Certifying the spin gap of a ring of 6 sites in the Hubbard model

The six sites have one orbital each, and the six bonds are 1–2–3–4–5–6 and 1–6. The Hamiltonian is H = −t Σ hᵢⱼ + U Σ nᵢ↑nᵢ↓, where hᵢⱼ = Σσ (c†ᵢσ cⱼσ + h.c.) hops along a bond. Here t = 1 and U = 4, so energies are in units of t.

For five electrons in this finite lattice model, E(S) is the lowest energy with total spin S. Which spin lies lowest, and by how much?

Bounds are rounded outwards (lower ones down, upper ones up, after a tiny safety margin that can shift even round values). Gaps and percentages come from the rounded numbers.

The one-electron levels are ±2 and ±1 (twice), so five free electrons leave an open shell, with three in the two orbitals at −1. That level is spanned by |1⟩ + |2⟩ − |4⟩ − |5⟩ and |1⟩ − |3⟩ − |4⟩ + |6⟩.

S | multiplets | free electrons | E(S) ≤ (numerical eigenvector)
1/2 | 210 | −7.00 | −4.354
3/2 | 84 | −5.00 | −3.241
5/2 | 6 | −2.00 | −1.999

The trial states suggest Δ = E(3/2) − E(1/2) ≈ 1.113, but a positive lower bound on Δ needs a lower bound on E(3/2) above −4.354. We minimize ⟨H⟩ over moments for which ⟨A†B⟩ is a positive semidefinite matrix, and verify the dual solution in interval arithmetic. The sector enters as ⟨A†Z⟩ = 0 for Z = Σnᵢ − 5 and the total Sᶻ − S and S⁺, which annihilate a multiplet's top state. Operators that lead to an impossible sector are set to annihilate the state. Moments are averaged over the 12 permutations of the sites that preserve H. Rung 0 draws A and B from 1, cᵢσ, nᵢ, nᵢ↑nᵢ↓, cᵢ↑cᵢ↓ and the spins Sᵢ, and each later rung adds a family, all together with adjoints, spin-rotated images and i ↔ j.

rung | added | moments | seconds | E(1/2) ≥ | E(3/2) ≥ | Δ ≥ | Δ ≤
0 | – | 33 and 33 | 0.08 | −7.001 | −5.001 | −0.647 | 3.760
1 | nᵢ↓cᵢ↑ on the 6 sites | 45 and 45 | 0.1 | −5.142 | −4.075 | 0.279 | 1.901
2 | Sᶻᵢcⱼ↑ + S⁻ᵢcⱼ↓ on the 6 bonds | 78 and 78 | 0.1 | −4.741 | −3.643 | 0.711 | 1.500
3 | Sᶻᵢcₖ↑ + S⁻ᵢcₖ↓ on the 6 pairs i, k two bonds apart | 129 and 129 | 0.3 | −4.685 | −3.586 | 0.768 | 1.444
4 | c†c and cc on all 15 pairs (the D, Q and G conditions) | 195 and 195 | 0.5 | −4.565 | −3.247 | 1.107 | 1.324
5 | nᵢcⱼ↑ on the 6 bonds | 243 and 243 | 0.7 | −4.542 | −3.247 | 1.107 | 1.301
6 | c†ⱼ↓cᵢ↑cᵢ↓ on the 6 bonds | 301 and 301 | 1.1 | −4.492 | −3.247 | 1.107 | 1.251
7 | the spin-½ parts of c†cc, one factor per site, on the 6 connected triples | 518 and 518 | 4.3 | −4.435 | −3.245 | 1.109 | 1.194

Rung 1 is the first to prove Δ > 0, and the last bracket is 7.6% as wide as the expected gap. For the other spins, a certified diagonalization gives E(5/2) ≥ −2.001. So the ground state is a doublet, and these bounds put every other spin at least 1.109 higher. Here the sectors are small enough for verified Cholesky factorizations of H − E. With the numerical eigenvectors they give −4.3550 ≤ E(1/2) ≤ −4.3549 and −3.2412 ≤ E(3/2) ≤ −3.2411, so 1.1137 ≤ Δ ≤ 1.1139. The differences of each rung's two lower bounds, 1.067, 1.098, 1.099, 1.318, 1.295, 1.245 and 1.190 from rung 1 on, are only estimates. At rung 7, a rotation-invariant mixture with only ⟨S²⟩ ≥ 15/4 has 240 moments and gives E(3/2) ≥ −3.731, a loss of 0.486. Keeping Sᶻ = 3/2 but dropping the condition on S⁺ gives −3.245, with no loss at these digits.

Some uncertified moments at rung 7, beside the symmetry-averaged trial states', are:

moment | S = 1/2, optimum | S = 1/2, trial | S = 3/2, optimum | S = 3/2, trial
⟨Sᶻ₁⟩ | 0.083 | 0.083 | 0.250 | 0.250
⟨h₁₂⟩ | 0.977 | 0.983 | 0.703 | 0.704
electrons per orbital at −2.000 | 1.832 | 1.833 | 1.763 | 1.767
electrons per orbital at −1.000 | 1.377 | 1.385 | 1.013 | 1.011
electrons per orbital at 1.000 | 0.139 | 0.129 | 0.545 | 0.545
electrons per orbital at 2.000 | 0.137 | 0.140 | 0.122 | 0.122

For other values of U the first rungs give these lower bounds on Δ.

U | E(1/2) ≤ | E(3/2) ≤ | difference | rung 1 | rung 2 | rung 3 | rung 4 | rung 5 | rung 6 | rung 7
−8 | −19.369 | −12.060 | 7.309 | 6.743 | 6.777 | 6.861 | 7.301 | 7.301 | 7.301 | 7.301
−2 | −9.365 | −6.517 | 2.848 | 2.607 | 2.629 | 2.668 | 2.847 | 2.847 | 2.847 | 2.847
1 | −6.093 | −4.390 | 1.703 | 1.522 | 1.601 | 1.632 | 1.702 | 1.702 | 1.702 | 1.702
2 | −5.365 | −3.901 | 1.464 | 1.016 | 1.229 | 1.281 | 1.463 | 1.463 | 1.463 | 1.463
8 | −3.369 | −2.634 | 0.735 | −0.451 | 0.203 | 0.269 | 0.698 | 0.703 | 0.708 | 0.727
16 | −2.703 | −2.246 | 0.457 | −0.864 | −0.156 | −0.067 | 0.357 | 0.391 | 0.405 | 0.440